Anticommutation bounds for the Kitaev model in a field on a trivalent cage of 3 triangles, 4 pentagons, 2 hexagons and 1 heptagon

With Pauli matrices X, Y, Z on 16 sites, H is the sum of
−2XᵢXⱼ on i–j = 1–2, 3–11, 4–6, 5–16, 7–9, 8–15, 10–14, 12–13
−3YᵢYⱼ on i–j = 1–13, 2–16, 3–4, 5–6, 7–8, 9–10, 11–12, 14–15
−2ZᵢZⱼ on i–j = 1–12, 2–3, 4–5, 6–7, 8–9, 10–11, 13–14, 15–16
−2Zᵢ on every site
Bound its lowest eigenvalue E₀.

Bounds, including those on the stars' eigenvalues, are rounded outwards (lower ones down, upper ones up). Percentages come from the printed bounds.

The 40 terms alone give E₀ ≥ −32×2 − 8×3 = −88. If strings P anticommute in pairs, (Σ cP)² = Σ c². Split H into such groups, and add up their minima:
  −2X₁X₂ − 3Y₁Y₁₃ − 2Z₁ ≥ −√17
  −2X₃X₁₁ − 3Y₃Y₄ − 2Z₃ ≥ −√17
  −2X₄X₆ − 3Y₅Y₆ − 2Z₄Z₅ ≥ −√17
  −2X₅X₁₆ − 3Y₂Y₁₆ − 2Z₁₆ ≥ −√17
  −2X₇X₉ − 3Y₉Y₁₀ − 2Z₉ ≥ −√17
  −2X₈X₁₅ − 3Y₇Y₈ − 2Z₈ ≥ −√17
  −2X₁₀X₁₄ − 3Y₁₄Y₁₅ − 2Z₁₄ ≥ −√17
  −2X₁₂X₁₃ − 3Y₁₁Y₁₂ − 2Z₁₂ ≥ −√17
  the 16 terms left, one by one, ≥ −32
So E₀ ≥ −8×√17 − 16×2 ≥ −64.985.

Halving some terms between two groups does better:
  −X₁X₂ − 1.5Y₁Y₁₃ − 2Z₁ ≥ −√7.25
  −X₁X₂ − 1.5Y₂Y₁₆ − 2Z₂ ≥ −√7.25
  −X₃X₁₁ − 1.5Y₃Y₄ − 2Z₂Z₃ ≥ −√7.25
  −X₃X₁₁ − 1.5Y₁₁Y₁₂ − 2Z₁₁ ≥ −√7.25
  −X₄X₆ − 1.5Y₃Y₄ − 2Z₄ ≥ −√7.25
  −X₄X₆ − 1.5Y₅Y₆ − 2Z₆Z₇ ≥ −√7.25
  −X₅X₁₆ − 1.5Y₂Y₁₆ − 2Z₁₆ ≥ −√7.25
  −X₅X₁₆ − 1.5Y₅Y₆ − 2Z₄Z₅ ≥ −√7.25
  −X₇X₉ − 1.5Y₇Y₈ − 2Z₇ ≥ −√7.25
  −X₇X₉ − 1.5Y₉Y₁₀ − 2Z₉ ≥ −√7.25
  −X₈X₁₅ − 1.5Y₇Y₈ − 2Z₈Z₉ ≥ −√7.25
  −X₈X₁₅ − 1.5Y₁₄Y₁₅ − 2Z₁₅Z₁₆ ≥ −√7.25
  −X₁₀X₁₄ − 1.5Y₉Y₁₀ − 2Z₁₀Z₁₁ ≥ −√7.25
  −X₁₀X₁₄ − 1.5Y₁₄Y₁₅ − 2Z₁₃Z₁₄ ≥ −√7.25
  −X₁₂X₁₃ − 1.5Y₁Y₁₃ − 2Z₁Z₁₂ ≥ −√7.25
  −X₁₂X₁₃ − 1.5Y₁₁Y₁₂ − 2Z₁₂ ≥ −√7.25
  the 8 terms left, one by one, ≥ −16
So E₀ ≥ −16×√7.25 − 8×2 ≥ −59.082.

Or split H into stars, each with the field on a site and half of each of its bonds. Their lowest eigenvalues are at least −3.501 for {1…16}, so E₀ ≥ −56.016.

From above, take a stabilizer state with Z₁ = Z₂ = Z₃ = Z₄ = Z₅ = Z₆ = Z₇ = Z₈ = Z₉ = Z₁₀ = Z₁₁ = Z₁₂ = Z₁₃ = Z₁₄ = Z₁₅ = Z₁₆ = +1. Then Z₁Z₁₂ = Z₁·Z₁₂ = +1, Z₂Z₃ = Z₂·Z₃ = +1, Z₄Z₅ = Z₄·Z₅ = +1, Z₆Z₇ = Z₆·Z₇ = +1, Z₈Z₉ = Z₈·Z₉ = +1, Z₁₀Z₁₁ = Z₁₀·Z₁₁ = +1, Z₁₃Z₁₄ = Z₁₃·Z₁₄ = +1 and Z₁₅Z₁₆ = Z₁₅·Z₁₆ = +1. The other 16 terms average 0, as each anticommutes with one of these (X₁X₂ with Z₁, X₃X₁₁ with Z₃, X₄X₆ with Z₄, X₅X₁₆ with Z₅, X₇X₉ with Z₇, X₈X₁₅ with Z₈, X₁₀X₁₄ with Z₁₀, X₁₂X₁₃ with Z₁₂, …). So E₀ ≤ −24×2 = −48.

A Lanczos vector on 65,536 states certifies E₀ ≤ −54.23710. Relative to that upper bound, the groups are 8.9% off, the stars 3.3% and the stabilizer state 11%. A moment bound minimizes ⟨H⟩ requiring only ⟨O†O⟩ ≥ 0, for O in the span of 1 and:
  the 48 single Paulis (256 moments after symmetry): E₀ ≥ −59.880, 10% off
  the 40 terms, knowing only which anticommute (Lovász): E₀ ≥ −56.001, 3.3% off
  the terms, with their true products (716 moments, 0.2 s): E₀ ≥ −54.723, 0.90% off
  + all strings on a site or bond (4657 moments, 28 s): E₀ ≥ −54.276, 0.072% off

Uncertified means of each type of term:
term | Lovász | last relaxation | a ground state
XX | 0.286 | 0.228 | 0.223
YY | 0.429 | 0.353 | 0.350
ZZ | 0.857 | 0.828 | 0.827
Z | 0.857 | 0.904 | 0.907